Weighted Anderson clusters for the spin-1 Heisenberg distorted diamond chain

Each cell n ∈ ℤ has spins aₙ, bₙ and cₙ of length 1 (ħ = 1), and

H = Σₙ [aₙ·bₙ + cₙ·aₙ₊₁ + 0.5 bₙ·cₙ + 0.25 (aₙ·cₙ + bₙ·aₙ₊₁)].

Bound the ground-state energy per cell, e, by sharing each coupling among its copies in a finite cluster, equally and then optimally.

Gaps come from the printed, rounded bounds.

If the translates of K add up to H, then e is at least K's lowest level. All bounds are verified and rounded outwards. On the consecutive sites a₁, b₁, c₁, a₂ (written a₁…a₂), equal shares give

K = a₁·b₁ + c₁·a₂ + (1/2) b₁·c₁ + (1/4) (a₁·c₁ + b₁·a₂).

For total spin 0, with a₁ + b₁ of length 0, 1 or 2, the matrix is [[−4, 0, 0], [0, −5/2, 0], [0, 0, 1/2]]. The sectors of K begin at −4 for total spin 0 (3 multiplets), −3.183 for 1 (6), −1.828 for 2 (6), 0.349 for 3 (3) and 3 for 4 (1). So e ≥ −4.

On a₁…b₂, equal shares give

K = (1/2) (a₁·b₁ + a₂·b₂ + b₁·c₁) + c₁·a₂ + (1/4) (a₁·c₁ + b₁·a₂).

The lowest sectors of K begin at −3.242 for total spin 0 (6 multiplets), −3.3511 for 1 (15), −2.710 for 2 (15) and −1.663 for 3 (10). So e ≥ −3.352.

The lowest multiplet has ⟨a₁·b₁⟩ = −1.93 and ⟨a₂·b₂⟩ = −1.22. To first order, moving part of a positive coupling to a copy with a higher mean raises the level. Optimizing and rounding gives

K = 0.4 a₁·b₁ + 0.6 a₂·b₂ + c₁·a₂ + 0.5 b₁·c₁ + 0.25 a₁·c₁ + 0.25 b₁·a₂.

The lowest sectors of K begin at −3.284 for total spin 0, −3.291 for 1, −2.713 for 2 and −1.813 for 3. So e ≥ −3.291. This cluster's −3.288 in the table below uses the shares before rounding.

Matrix-product states of bond dimension χ give e ≤ −3.112 (χ = 2), −3.191 (χ = 4), −3.2320 (χ = 8) and −3.2328 (χ = 16 to 48). For 8 of the 14 clusters tried, picked by their results, the table has the lower bound with equal shares, that level's total spin, and the bound with optimized shares. A gap is the distance to −3.2328 as a fraction of |e| ≈ 3.2328.

cluster | spins | states | equal shares | total spin | gap | optimized | gap | time
a₁…a₂ | 4 | 81 | −4 | 0 | 24% | −4 | 24% | 0.02 s
a₁…b₂ | 5 | 243 | −3.352 | 1 | 3.7% | −3.288 | 1.7% | 0.03 s
b₁…c₂ | 5 | 243 | −3.257 | 1 | 0.75% | −3.257 | 0.75% | 0.02 s
c₁…a₃ | 5 | 243 | −3.352 | 1 | 3.7% | −3.288 | 1.7% | 0.03 s
c₁…b₃ | 6 | 729 | −3.317 | 0 | 2.6% | −3.252 | 0.59% | 0.05 s
b₁…b₃ | 7 | 2187 | −3.314 | 1 | 2.5% | −3.2422 | 0.29% | 0.2 s
b₁…c₃ | 8 | 6561 | −3.291 | 0 | 1.8% | −3.2403 | 0.23% | 0.9 s
c₁…b₄ | 9 | 19683 | −3.265 | 1 | 1.0% | −3.2370 | 0.13% | 2 s

So −3.2370 ≤ e ≤ −3.2328. The lower bound comes from the row c₁…b₄, by a separate certificate that is not printed. The cluster a₁…b₂, which cuts c₀·a₁, b₀·a₁ on the left and b₂·c₂, a₂·c₂, b₂·a₃ on the right, leaves an optimized gap of 0.0552, which is 2.3 times the 0.0242 of b₁…c₂, which cuts a₁·b₁, a₁·c₁ on the left and c₂·a₃, b₂·a₃ on the right. On b₁…b₃ optimizing gains 0.0718. With the rest kept equal, reweighting aₙ·bₙ and cₙ·aₙ₊₁ alone recovers 12% of the unrounded gain; bₙ·cₙ alone, 66%; bₙ·aₙ₊₁ alone, 47% (separate gains need not add up).

On c₁…b₄, the rounded shares below, listed from left to right, prove e ≥ −3.2371. This cluster's −3.2370 in the table above uses the shares before rounding. At the optimum, some state of the lowest level gives all copies of a term one mean. The means are uncertified.

term | copies' means at equal shares | new shares | common mean at the optimum | trial state
aₙ·bₙ | −1.30, −1.42, −1.61 | 0.24, 0.62, 0.14 | −1.457 | −1.455
cₙ·aₙ₊₁ | −1.61, −1.42, −1.30 | 0.14, 0.62, 0.24 | −1.457 | −1.455
bₙ·cₙ | −1.20, −1.20 | 0.25, 0.25 | −1.145 | −1.147
aₙ·cₙ | 0.43, 0.46 | 0.09, 0.16 | 0.498 | 0.503
bₙ·aₙ₊₁ | 0.46, 0.43 | 0.16, 0.09 | 0.498 | 0.503

Periodic rings have the uncertified energies per cell −3.2517 for 2 cells (below [−3.2370, −3.2328]) and −3.2291 for 3 (above).

With coupling J on aₙ·cₙ and bₙ·aₙ₊₁, the cluster a₁…b₂ has these rounded best shares. The upper bounds use χ ≤ 16.

J | equal-share bound | shares of aₙ·bₙ | e ≥ | e ≤
0.125 | −3.474 | 0.25, 0.75 | −3.425 | −3.373
0.375 | −3.418 | 0.38, 0.62 | −3.347 | −3.125
0.5 | −3.666 | 0.3, 0.7 | −3.621 | −3.290
0.75 | −4.323 | 0.4, 0.6 | −4.305 | −3.806